O(5) quantum rotors on the checkerboard lattice

Each site of the infinite checkerboard lattice (a square lattice with both diagonals in every second square) has a unit vector n with 5 components, whose squared angular momentum L² has levels l(l + 3). A site has 4 square bonds and 2 diagonal bonds.
H = ½ Σ L_i² − 6 Σ_square n_i·n_j − (3/2) Σ_diagonal n_i·n_j.
Bound the ground-state energy per site, e.

Bounds are rounded outwards (lower ones down, upper ones up). Gaps come from the printed bounds.

Write the coupling as −(27/2)n·γn, where the matrix γ has 2/9 on square bonds and 1/18 on diagonal bonds. Then −1 ≤ γ ≤ 1, and dropping L² gives e ≥ −27/2. Next give each bond the share |γ_ij| of its ends' kinetic energy. Its ground state is rotation invariant, and there it is |γ_ij| times the pendulum L² − 27 cos θ, with cos θ = n_i·n_j, which is tridiagonal on the zonal harmonics C_l, since cos θ C_l = ((l + 3)C_(l+1) + l C_(l−1))/(2l + 3). Its off-diagonal entries are negative, so putting any positive numbers in place of the C_l bounds it by the least ratio of a row's value to its C_l. Successive ratios C_l/C_(l−1) = 0.548, 0.414, 0.319, 0.25, 0.203, 0.206, 1, 1, … give at least −14.81. The shares add up to ½ per site, so e ≥ −7.405.

Completing a square gives L_i² ≥ div F_i − F_i² for any tangent field F_i. For a matrix B = b(γ), let F_i be the part of (Bn)_i tangent to the sphere, and s = n_i·(Bn)_i. Then L_i² ≥ 4(B_ii − s) + s² − (Bn)_i², and s² − 4s ≥ −4. What is left of H is a quadratic form in unit vectors, which its extreme eigenvalue bounds, so
e ≥ 2 tr b − 2 − ½ max(b² + 27γ),
with the trace taken per site and the maximum over −1 ≤ γ ≤ 1. Closed walks, with steps u = 2/9 and v = 1/18, give tr γ² = 4u² + 2v² = 11/54, tr γ³ = 12u²v = 8/243, tr γ⁴ = 36u⁴ + 40u²v² + 6v⁴ ≈ 0.0939, tr γ⁵ = 240u⁴v + 100u²v³ ≈ 0.0334 and tr γ⁶ = 400u⁶ + 1140u⁴v² + 264u²v⁴ + 20v⁶ ≈ 0.0569, while tr γ = 0.
b = 4.31 − 3.13γ has tr b = 4.31 and b² + 27γ = 18.5761 + 0.0194γ + 9.7969γ² ≤ 28.393, so e ≥ −7.577.
b = 5.17 − 3.04γ − 1.65γ² has tr b ≈ 4.83389 and b² + 27γ = 26.7289 − 4.4336γ − 7.8194γ² + 10.032γ³ + 2.7225γ⁴ ≤ 27.231, so e ≥ −5.948.
b = 5.21 − 2.64γ − 1.35γ² − 0.85γ³ has tr b ≈ 4.90702 and b² + 27γ = 27.1441 − 0.5088γ − 7.0974γ² − 1.729γ³ + 6.3105γ⁴ + 2.295γ⁵ + 0.7225γ⁶ ≤ 27.154, so e ≥ −5.763.
The spherical model's b = √(27 − 27γ) has tr b ≥ 5.0068 by Gauss quadrature, so e ≥ −5.487, which is the spin-wave energy less 2.

From above, independent rotors with |ψ|² = exp(κ cos θ) have ⟨cos θ⟩ = m(κ) = I_(5/2)(κ)/I_(3/2)(κ) and energy ½κm − (27/2)m². At κ = 8.7, m = 0.7850425 and e ≤ −4.905. The bound from a Jastrow state, |ψ|² = exp(−0.25 × potential energy), is only −1.504. If |ψ|² is the distribution of the directions of correlated Gaussian vectors, the bound is only −4.248.

The table collects the lower bounds, by the degree of b. Gaps to −4.905 are relative to the best trial state's |e|, 4.905.
method | e ≥ | gap | seconds
single bonds | −7.405 | 51% | –
degree 1 | −7.577 | 54% | 0.004
degree 2 | −5.948 | 21% | 0.01
degree 3 | −5.763 | 17% | 0.01
degree 5 | −5.575 | 14% | 0.02
degree 8 | −5.511 | 12% | 0.09
square root | −5.487 | 12% | 0.1
So −5.487 ≤ e ≤ −4.905. Second-order perturbation theory gives −(2 × 36 + 9/4)/20 ≈ −3.713, above a trial state. Spin waves give −27/2 + 2 × 5.007 ≈ −3.49, above a trial state.

With the coupling scaled, and the better lower bound's gap relative to the size of the upper bound:
factor | e ≥ (bonds) | e ≥ (square root) | e ≤ | state | gap
1/8 | −0.2667 | −0.0793 | −0.0540 | Jastrow | 47%
1/4 | −0.926 | −0.369 | −0.221 | Gaussian | 67%
1/2 | −2.80 | −1.67 | −1.23 | product | 36%
2 | −17.87 | −14.84 | −14.08 | product | 5.4%
4 | −40.59 | −35.98 | −34.98 | product | 2.9%
16 | −187.95 | −177.95 | −176.19 | product | 1.0%